Glauber dynamics of the Ising model with mixed couplings in a field on the square–octagon lattice

Every site of the square–octagon lattice (each site has 2 square bonds and 1 linking bond) has a spin + or −. A configuration's weight has a factor 2/3 per square bond with equal spins, 5/3 per linking bond with equal spins and 2 per +. At rate 1 each site is redrawn given the rest. Bound the generator's least nonzero decay rate Δ, for all large periodic systems whose sides are multiples of 6 cells.

All bounds and ranges are rounded outwards (lower limits down, upper ones up). The percentage width comes from the printed bounds.

Dobrushin's bound. A one-site difference between two coupled copies heals at rate 1. It spreads to a neighbour no faster than its influence, the total variation by which it changes that neighbour's law. So Δ ≥ 1 − Σ influence. Throughout, outside neighbours are treated as independent, even if shared or adjacent, which only adds cases. A site's law, as one neighbour (the partner) changes, with one row for each value of its odds:
other neighbours | odds +:− without the partner | P(+) if the partner is +, − | influence
square bond:
square +, linking + | 20:9 | 40/67, 10/13 | 150/871
square +, linking − | 4:5 | 8/23, 6/11 | 50/253
square −, linking + | 5:1 | 10/13, 15/17 | 25/221
square −, linking − | 9:5 | 6/11, 27/37 | 75/407
linking bond:
square ++ | 8:9 | 40/67, 8/23 | 384/1541
square +− | 2:1 | 10/13, 6/11 | 32/143
square −− | 9:2 | 15/17, 27/37 | 96/629
With the largest influences rounded up, 1 − (2·50/253 + 1·0.2492) gives Δ ≥ 0.355.

Pairs. Minus the generator is a sum H of projectors hₓ = 1 − (conditional average over site x), which commute unless adjacent, so H² ≥ H + Σ{h,h′} over bonds. Also {h,h′} ≥ −c(h + h′), with c the two sites' maximal correlation given the rest. The largest distinct values:
bond | their odds without each other | joint weights | c²
square | 4:5, 4:5 | [[16,30], [30,25]] | 500²/(46·55·46·55) = 2500/64009
linking | 8:9, 8:9 | [[320,216], [216,405]] | 82944²/(536·621·536·621) = 0.0621
So the largest c on each bond equals the largest influence, and this gains nothing on Dobrushin.

The coefficient of h may depend on the other sites, which h leaves alone. An exact check shows {h,h′} + ah + a′h′ ≥ 0 with these a, listed by the site's odds without its partner, for partner +, −:
square bond: 20:9 → 0.16, 0.23; 4:5 → 0.16, 0.23; 5:1 → 0.11, 0.17; 9:5 → 0.16, 0.25
linking bond: 8:9 → 0.27, 0.26; 9:2 → 0.25, 0.09; 2:1 → 0.25, 0.19
Over its bonds, a site's a add up to 2·0.16 + 0.27 = 0.59 amid square ++, linking +; 0.23 + 0.11 + 0.25 = 0.59 amid square +−, linking +; 2·0.16 + 0.26 = 0.58 amid square ++, linking −; 0.23 + 0.16 + 0.19 = 0.58 amid square +−, linking −; 2·0.17 + 0.25 = 0.59 amid square −−, linking +; 2·0.25 + 0.09 = 0.59 amid square −−, linking −. The largest possible sum is 0.59, so Δ ≥ 0.41.

Clusters. A semidefinite program shares the products in H² among the bonds and the connected sets of k sites, so that each set's Σb{h,h′} + Σah is ≥ 0 for every boundary. Then Δ ≥ 1 − Σa, summed over the sets that contain a site.
k | shapes | boundary cases | Δ ≥ (each a constant) | Δ ≥ (each a depends on the neighbours) | unknowns in the latter | seconds
2 | 2 | 16 | 0.355 | 0.427 | 14 | 0.02
3 | 2 | 60 | 0.375 | 0.434 | 55 | 0.1
4 | 5 | 157 | 0.409 | 0.441 | 120 | 0.9
5 | 6 | 452 | 0.416 | 0.442 | 254 | 19
Without the positive products of non-neighbours, k = 5 gives 0.434.

Upper bound. Δ ≤ ⟨H²⟩/⟨H⟩ for any test function. Take Σεₓuₓ, with u = 1, −1 on +, − and ε changing sign across square bonds only. With dₓ = hₓuₓ, the ratio is 1 + 2Σ_bonds Re(ε*ε′)⟨dd′⟩/Σ_sites |ε|²⟨d²⟩. Each average lies between its extremes over all boundary conditions of a surrounding patch:
patch | ⟨d²⟩ | ⟨dd′⟩ square | ⟨dd′⟩ linking | Δ ≤
6 sites (0.01 s) | 0.735 to 0.873 | 0.115 to 0.148 | −0.213 to −0.145 | 0.571
10 sites (0.02 s) | 0.791 to 0.856 | 0.125 to 0.144 | −0.2 to −0.164 | 0.517
14 sites (0.03 s) | 0.802 to 0.843 | 0.129 to 0.14 | −0.194 to −0.177 | 0.484
20 sites (0.4 s) | 0.812 to 0.833 | 0.132 to 0.138 | −0.19 to −0.179 | 0.469
Per cell, the last is 1 + (−8·0.132 − 4·0.179)/(4·0.833). So 0.442 ≤ Δ ≤ 0.469, a width of 5.8% of the upper bound.